Free energy of the spin-½ Heisenberg antiferromagnet in a field on the ruby lattice at T = 3

The infinite ruby lattice has sites A to F in each cell (x,y). The bonds are A–B, A–C, A–D(−1,0), A–E(0,−1), B–C, B–D, B–F(0,−1), C–E, C–F(−1,0), D–E, D–F, E–F and their translates, where a bare letter means cell 0. Each site has Pauli matrices σ = (X, Y, Z), and H is the sum of σᵢ·σⱼ over bonds and −Zᵢ over sites. Bound f = −T ln tr e^(−H/T) per site.

Bounds are rounded outwards (lower ones down, upper ones up). Gaps and their scale Δ come from the printed numbers, and Δ is rounded up.

Cover the lattice with copies of a tile of N sites. The product of their Gibbs states gives Nf ≤ −T ln tr e^(−H_tile/T) + ⟨cut bonds⟩ (Gibbs–Bogoliubov). For a lower bound, put bonds related by H's symmetries in one class, and divide each coupling in the tile by the share of its class that the tiles keep. H is then the mean of that tiling's symmetric images, and as f is concave in H, Nf is at least the scaled tile's free energy.

The tile 1 = A, 2 = B, 3 = C, 4 = D, 5 = E, 6 = F has these levels, with Sᶻ = ΣZᵢ/2.
total spin 0: the characteristic polynomial has the factor E³ + 12E² − 192, and the levels are −10.128, −8, −5.389, −4, 3.518
total spin 1: the characteristic polynomial has the factor E⁴ + 10E³ − 8E² − 192E − 128, and the levels are −8.486, −3 − √17, −6, −5.051, −2, −0.704, 0, −3 + √17, 4.241
total spin 2: −2, 0, 2 (×2), 6
total spin 3: 8
These are without the field, which adds −2 Sᶻ.
With them unrounded, the trace is e^(3.50) + e^(3.38) + e^(3.04) + e^(2.83) + 2e^(8/3) + … ≈ 243.5, and the cut bonds add 0.088, so f ≤ −2.7328. Scaling 2–4, 3–5 by 3 makes the trace e^(7.01) + e^(6.74) + e^(6.34) + e^(5.68) + e^(4.18) + … ≈ 3191.95, so f ≥ −4.0342.

These are the bounds from the most compact tiles found, with times that leave out that search.
N | bonds kept | f ≥ | f ≤ | time
6 | 8 of 12 | −4.0342 | −2.7328 | 0.05 s
12 | 18 of 24 | −3.5193 | −2.8084 | 4 s

Now order the sites by y, then x, then letter. Give each a shield, a few earlier sites, and let h be its bonds to earlier sites plus its field. By strong subadditivity, f is at least the mean over sites of ⟨h⟩ − T[S(site and shield) − S(shield)]. Each term alone is at least −T ln λmax(R), where R is e^(−h/T) traced over the site.
A has the earlier neighbours D(−1,0), E(0,−1), and R has eigenvalues 2.112, 2.780, 3.346, 3.953. Its shield then grows by F(−1,0), F(0,−1).
B has the earlier neighbours A, F(0,−1), and R has eigenvalues 2.112, 2.780, 3.346, 3.953. Its shield then grows by F(−1,0), E(1,−1).
C has the earlier neighbours B, A, F(−1,0), and R has eigenvalues 2.292 (×2), 2.824 (×2), 3.630, 4.254, 4.922, 5.635. Its shield then grows by E(1,−1).
D has the earlier neighbour B, and R has eigenvalues 2.292, 2.824. Its shield then grows by C, E(1,−1), F(1,−1).
E has the earlier neighbours D, C, and R has eigenvalues 2.112, 2.780, 3.346, 3.953. Its shield then grows by F(1,−1), E(1,−1).
F has the earlier neighbours E, D, and R has eigenvalues 2.112, 2.780, 3.346, 3.953. Its shield then grows by F(1,−1), E(1,−1).
So −(1/2) ln(3.953 × 3.953 × 5.635 × 2.824 × 3.953 × 3.953) gives f ≥ −4.14. The Markov entropy decomposition instead minimizes that mean over density matrices that agree wherever their images under H's symmetries overlap, with shields grown to k sites. Its gap to the best tiling's f ≤ −2.8084 is given relative to Δ = 1.06, the most that the best lower bound lets f lie below −T ln 2.
k | unknown averages | f ≥ | gap/Δ | time
1 | 39 | −3.2567 | 42% | 0.6 s
2 | 39 | −3.2326 | 40% | 0.4 s
3 | 153 | −3.1555 | 33% | 0.5 s
4 | 554 | −3.1315 | 30% | 2 s

These are some uncertified averages in the density matrices that attain those bounds.
average | k = 1 | k = 2 | k = 4
⟨XX⟩ on A, B | −0.257 | −0.255 | −0.245
⟨ZZ⟩ on A, B | −0.248 | −0.246 | −0.235
⟨XX⟩ on A, D(−1,0) | −0.426 | −0.428 | −0.380
⟨ZZ⟩ on A, D(−1,0) | −0.410 | −0.411 | −0.364
⟨Z⟩ on A | 0.094 | 0.094 | 0.098
⟨ZZ⟩ on D(−1,0), E(0,−1) | 0.332 | 0.331 | 0.109
⟨ZZ⟩ on A, F(0,−1) | 0.253 | 0.177 | 0.122
⟨ZZ⟩ on B, F(−1,0) | 0.107 | 0.201 | 0.060

With translations as the only lattice symmetry, k = 3 gives −3.1757. For comparison, the high-temperature series −T ln 2 − (7/2)T⁻¹ + T⁻² + (25/12)T⁻³ is no bound. It is set beside the bounds on f here.
T | k = 3 ≥ | tiles ≤ | series
12 | −8.605 | −8.536 | −8.601
6 | −4.723 | −4.573 | −4.705
3 | −3.156 | −2.808 | −3.058
3/2 | −2.829 | −2.140 | −2.311
3/4 | −2.880 | −1.928 | 1.530